8 to 42 fermions held together by an exponential well in two dimensions

N identical fermions move in the two-dimensional continuum at zero total momentum, with H = Σpᵢ²/2m + Σv(rᵢⱼ) over all pairs and v(r) = −12 exp(−r). Units are ħ = m = 1. They have four spin states. Bound the bottom E of the spectrum when these hold 3 + 2 + 2 + 1, 4 + 3 + 3 + 1, 8 + 8 + 8 + 5 or 21 + 15 + 4 + 2 particles.

Bounds are rounded outwards (lower ones down, upper ones up), with each boson energy in the summary rounded up. Gaps come from the printed numbers.

Pairs. At zero total momentum H is the sum over pairs of ap² + v with a = 2/N (Hall–Post), so an even pair is above that operator's lowest even level, and an odd pair above its lowest odd one (0 if there is none). Even pairs outnumber odd ones by at most Σ(column − row) over the Young diagram whose columns are the spin populations.
Stars. H is also half the sum, over each choice of a central particle, of the others moving independently around it in ap² + v with a = 1/(N − 1) (Lévy-Leblond). They must fill its levels by Pauli's rule. Let Fₙ be the sum of the lowest n states; labels such as 1p count the levels within a partial wave. A spin state with n particles then contributes [(N − n)Fₙ + nFₙ₋₁]/2.
Upper bounds come from determinants of oscillator orbitals, the lowest being exp(−r²/2s), filled in the order x, y, xx, xy, …. With Q quanta, their internal kinetic energy is (Q + (N − 1))/2s, and their potential energy is a sum of Talmi integrals Iₖ, the means of v in the densities r²ᵏ exp(−r²/2s). As v is concave in r², any tangent α + λr² lies above it, and that solvable problem bounds E from the same side (envelope theory).

N = 3 + 2 + 2 + 1. At a = 1/4 the even and odd levels are at least −7.041 and −4.397. The diagram gives 4, so at least 12 of the 28 pairs are odd, and E ≥ 16 × (−7.041) + 12 × (−4.397) ≥ −165.5. At a = 1/7 the lowest states are at or above −7.778 (1s) and −5.429 (1p ×2), so E ≥ 2.5 F₃ + 7.5 F₂ + 5.5 F₁ = 2.5 × (−18.636) + 7.5 × (−13.207) + 5.5 × (−7.778) ≥ −188.5. The determinant has Q = 4 and ⟨H⟩ = 5.5/s + (59/4)I₀ + (21/2)I₁ + (11/4)I₂. At s = 0.114, I₀, I₁, … ≈ −8.0453, −6.5266, −5.5735, so ⟨H⟩ ≈ 48.25 − 202.52 and E ≤ −154.2. The tangent at r = 0.566 has α ≈ −8.742 and λ ≈ 6.019, so E ≤ 28α + 11√(16λ) ≤ −136.8.

N = 4 + 3 + 3 + 1. At a = 2/11 the even and odd levels are at least −7.472 and −4.995. The diagram gives 0, so on average at least 27.5 of the 55 pairs are odd, and E ≥ 27.5 × (−7.472) + 27.5 × (−4.995) ≥ −342.9. At a = 1/10 the lowest states are at or above −8.198 (1s), −6.038 (1p ×2) and −4.821 (2s), so E ≥ 3.5 F₄ + 10 F₃ + 3 F₂ + 5 F₁ = 3.5 × (−25.095) + 10 × (−20.274) + 3 × (−14.236) + 5 × (−8.198) ≥ −374.3. The determinant has Q = 8 and ⟨H⟩ = 9/s + (187/8)I₀ + (95/4)I₁ + (27/8)I₂ + (9/2)I₃. At s = 0.0957, I₀, I₁, … ≈ −8.3051, −6.8550, −5.9315, −5.2565, so ⟨H⟩ ≈ 94.04 − 400.61 and E ≤ −306.5. The tangent at r = 0.556 has α ≈ −8.7952 and λ ≈ 6.1888, so E ≤ 55α + 18√(22λ) ≤ −273.7.

N = 8 + 8 + 8 + 5. At a = 2/29 the even and odd levels are at least −8.598 and −6.628. The diagram gives −55, so on average at least 230.5 of the 406 pairs are odd, and E ≥ 175.5 × (−8.598) + 230.5 × (−6.628) ≥ −3037. At a = 1/28 the lowest states are at or above −9.217 (1s), −7.561 (1p ×2), −6.552 (2s), −6.287 (1d ×2) and −5.541 (2p ×2), so E ≥ 31.5 F₈ + 12 F₇ + 12 F₅ + 2.5 F₄ = 31.5 × (−54.547) + 12 × (−49.006) + 12 × (−37.178) + 2.5 × (−30.891) ≥ −2830. The determinant has Q = 48 and ⟨H⟩ = 38/s + ⟨V⟩. At s = 0.0562, ⟨H⟩ ≈ 676.2 − 3040.7 and E ≤ −2364. The tangent at r = 0.523 has α ≈ −8.973 and λ ≈ 6.800, so E ≤ 406α + 76√(58λ) ≤ −2133.

N = 21 + 15 + 4 + 2. At a = 1/21 the even and odd levels are at least −8.960 and −7.171. The diagram gives −293, so at least 577 of the 861 pairs are odd, and E ≥ 284 × (−8.960) + 577 × (−7.171) ≥ −6683. At a = 1/41 the lowest states are at or above −9.527 (1s), −8.037 (1p ×2), −7.111 (2s), −6.878 (1d ×2), −6.178 (2p ×2), −5.911 (1f ×2), −5.493 (3s), −5.349 (2d ×2), −5.077 (1g ×2), −4.801 (3p ×2), −4.614 (2f ×2) and −4.344 (1h ×2), so E ≥ 10.5 F₂₁ + 10.5 F₂₀ + 13.5 F₁₅ + 7.5 F₁₄ + 19 F₄ + 2 F₃ + 20 F₂ + F₁ = 10.5 × (−124.509) + 10.5 × (−120.165) + 13.5 × (−96.991) + 7.5 × (−91.914) + 19 × (−32.712) + 2 × (−25.601) + 20 × (−17.564) + 1 × (−9.527) ≥ −5602. The determinant has Q = 115 and ⟨H⟩ = 78/s + ⟨V⟩. At s = 0.0516, ⟨H⟩ ≈ 1512 − 6076 and E ≤ −4564. The tangent at r = 0.592 has α ≈ −8.604 and λ ≈ 5.607, so E ≤ 861α + 156√(84λ) ≤ −4022.

Summary. The first bound puts every pair in the even level. The gap is between the best lower bound and the upper one, relative to the size of the lower bound.
N | no Pauli rule | parity | stars | upper bound | gap
3 + 2 + 2 + 1 | −197.2 | −165.5 | −188.5 | −154.2 | 6.8% (parity)
4 + 3 + 3 + 1 | −411.0 | −342.9 | −374.3 | −306.5 | 11% (parity)
8 + 8 + 8 + 5 | −3491 | −3037 | −2830 | −2364 | 16% (stars)
21 + 15 + 4 + 2 | −7715 | −6683 | −5602 | −4564 | 19% (stars)
Subtracting the energy of a Gaussian state of as many bosons proves that antisymmetry costs at least −165.5 + 196.1 = 30.6 for N = 8, −342.9 + 409.2 = 66.3 for N = 11, −2830 + 3482 = 652 for N = 29 and −5602 + 7699 = 2097 for N = 42.